Casimir bounds for Fe₁₂Mn₂ as a trivalent cage of 6 quadrilaterals and 3 hexagons

Sites 1…7, 9, 10, 11, 12, 14 are Fe³⁺ (s = 5/2); sites 8, 13 are Mn³⁺ (s = 2). H = Σ J Sᵢ·Sⱼ over 21 bonds (model values, cm⁻¹):
J = 40 on 1–2, 1–10, 2–7, 3–4, 3–12, 4–5, 5–14, 6–7, 6–9, 9–10, 11–12, 11–14
J = 20 on 2–3, 5–6, 10–11
J = 10 on 1–8, 4–13, 7–8, 8–9, 12–13, 13–14
Bound E₀, the lowest of its 5.4×10¹⁰ energies, by splitting H into solvable pieces.

Bounds, including those in the coupled state's steps, are rounded outwards (lower ones down, upper ones up). Gaps, the slack and its shares come from the printed numbers.

If H is a sum of pieces, E₀ is at least the sum of their lowest eigenvalues. S(A) sums the spins on the sites A, so S(A)² = Σ s(s+1) + 2Σ Sᵢ·Sⱼ. Two such spins of sizes a and b, coupled to c (written a ⊗ b → c), have S(A)·S(B) = [c(c+1) − a(a+1) − b(b+1)]/2. Images are under the 12 symmetries generated by (2 10)(3 11)(4 14)(7 9), (1 7)(4 12)(5 11)(6 10) and (1 4)(2 3)(5 10)(6 11)(7 12)(8 13)(9 14).

Minimizing each bond, E₀ ≥ −12×40×(5/2)×(5/2 + 1) − 6×10×2×(5/2 + 1) − 3×20×(5/2)×(5/2 + 1) = −5145. That would need S₂·S(1,3,7) = −3×8.75 = −26.25, below its minimum −21.25.

A star is a site with some of its neighbours. A linear program shares the couplings among stars:
  10 S₁·S(2,8,10) ≥ −10×(5/2)×(7 + 1) = −200 [6 images]
  10 S₂·S(1,3,7) ≥ −10×(5/2)×(15/2 + 1) = −212.5 [6 images]
  20 S₁·S(2,10) ≥ −20×(5/2)×(5 + 1) = −300; likewise S₄·S(3,5), S₇·S(2,6), S₉·S(6,10), S₁₂·S(3,11) and S₁₄·S(5,11)
Pairs in several pieces get their full J: 20 + 2×10 = 40 on 1–2; 2×10 = 20 on 2–3 (and pairs equivalent by symmetry). So E₀ ≥ −6×200 − 6×212.5 − 6×300 = −4275. Bicliques such as S(1,7)·S(2,8) gain nothing.

Any state's mean energy bounds E₀ from above. A collinear state with 2, 4, 6, 8, 10, 12, 14 down satisfies every bond and gives −12×250 − 3×125 − 6×50 = −3675. In a coupled state Sᵢ acts as gᵢS(A) (projection theorem), with g = 1 at first. Joining A to B adds the energy K times the product S(A)·S(B), where K = Σ J gᵢgⱼ over the bonds between them:
  Align S(1,7) to 5: g = 1/2.
  Align S(4,12) to 5: g = 1/2.
  Align S(5,11,13) to 7: g = 2/7 for s = 2 and 5/14 for s = 5/2.
  Align S(6,8,10) to 7: g = 2/7 for s = 2 and 5/14 for s = 5/2.
  S(6,8,10) with S₉, 7 ⊗ 5/2 → 9/2: product (24.75 − 56 − 8.75)/2 = −20, K = 2×40×(5/14) + 10×(2/7) = 220/7, energy −4400/7; g scales by (56 − 20)/24.75 = 16/11 and −5/11.
  S₂ with S(6,8,9,10), 5/2 ⊗ 9/2 → 7: product (56 − 8.75 − 24.75)/2 = 11.25, K = 0, energy 0; g scales by (8.75 + 11.25)/56 = 5/14 and 9/14.
  S(1,7) with S(2,6,8,9,10), 5 ⊗ 7 → 2: product (6 − 30 − 56)/2 = −40, K = 2×40×(5/14)×(1/2) + 2×10×(144/539)×(1/2) + 2×40×(180/539)×(1/2) = 16340/539, energy < −1212.61; g scales by (30 − 40)/6 = −5/3 and 8/3.
  S(5,11,13) with S₁₄, 7 ⊗ 5/2 → 9/2: product (24.75 − 56 − 8.75)/2 = −20, K = 2×40×(5/14) + 10×(2/7) = 220/7, energy −4400/7; g scales by (56 − 20)/24.75 = 16/11 and −5/11.
  S₃ with S(5,11,13,14), 5/2 ⊗ 9/2 → 7: product (56 − 8.75 − 24.75)/2 = 11.25, K = 0, energy 0; g scales by (8.75 + 11.25)/56 = 5/14 and 9/14.
  S(1,2,6…10) with S(3,5,11,13,14), 2 ⊗ 7 → 5: product (30 − 6 − 56)/2 = −16, K = 20×(5/14)×(20/21) + 2×20×(180/539)×(480/539) > 18.6985, energy < −299.17; g scales by (6 − 16)/30 = −1/3 and 4/3.
  S(1,2,3,5…11,13,14) with S(4,12), 5 ⊗ 5 → 0: product (0 − 30 − 30)/2 = −30, K = 2×40×(10/21)×(1/2) + 2×40×(240/539)×(1/2) + 2×10×(192/539)×(1/2) > 40.4205, energy < −1212.61.
So E₀ ≤ −2×4400/7 − 2×1212.61 − 299.17 < −3981.5, with S = 0.

method | certified E₀ | relative gap to −4094.6
21 bonds | ≥ −5145.0 | 26%
+ 56 stars | ≥ −4275.0 | 4.4%
+ 6 bicliques | ≥ −4275.0 | 4.4%
+ mixtures of S(A)², S(B)², S(A)·S(B) on pairs, ≤ 6 connected sites, stars or bicliques (0.1 s) | ≥ −4275.0 | 4.4%
SDP, ⟨O†O⟩ ≥ 0 for O linear in the spins (15 moments, <0.1 s) | ≥ −5159.8 | 26%
SDP, O quadratic (444 moments, 0.7 s) | ≥ −4101.1 | 0.16%
collinear | ≤ −3675.0 | 10%
coupled | ≤ −3981.5 | 2.8%
matrix-product state (80 multiplets kept, S = 0, 4 s) | ≤ −4094.6 | 0

Uncertified ⟨Sᵢ·Sⱼ⟩, averaged over images, in the matrix-product state (coupled state in brackets): −7.10 (−6.99) on 1–2, −5.35 (−5.47) on 1–8, −6.12 (−4.99) on 2–3. The last split's slack, −4094.6 + 4275 = 180.4, divides among its pieces by how far their means in that state (from unrounded correlations) exceed their minima:
piece | mean | minimum | share with images
20 S₁·S(2,10) | −283.9 | −300 | 54%
10 S₂·S(1,3,7) | −203.1 | −212.5 | 31%
10 S₁·S(2,8,10) | −195.4 | −200 | 15%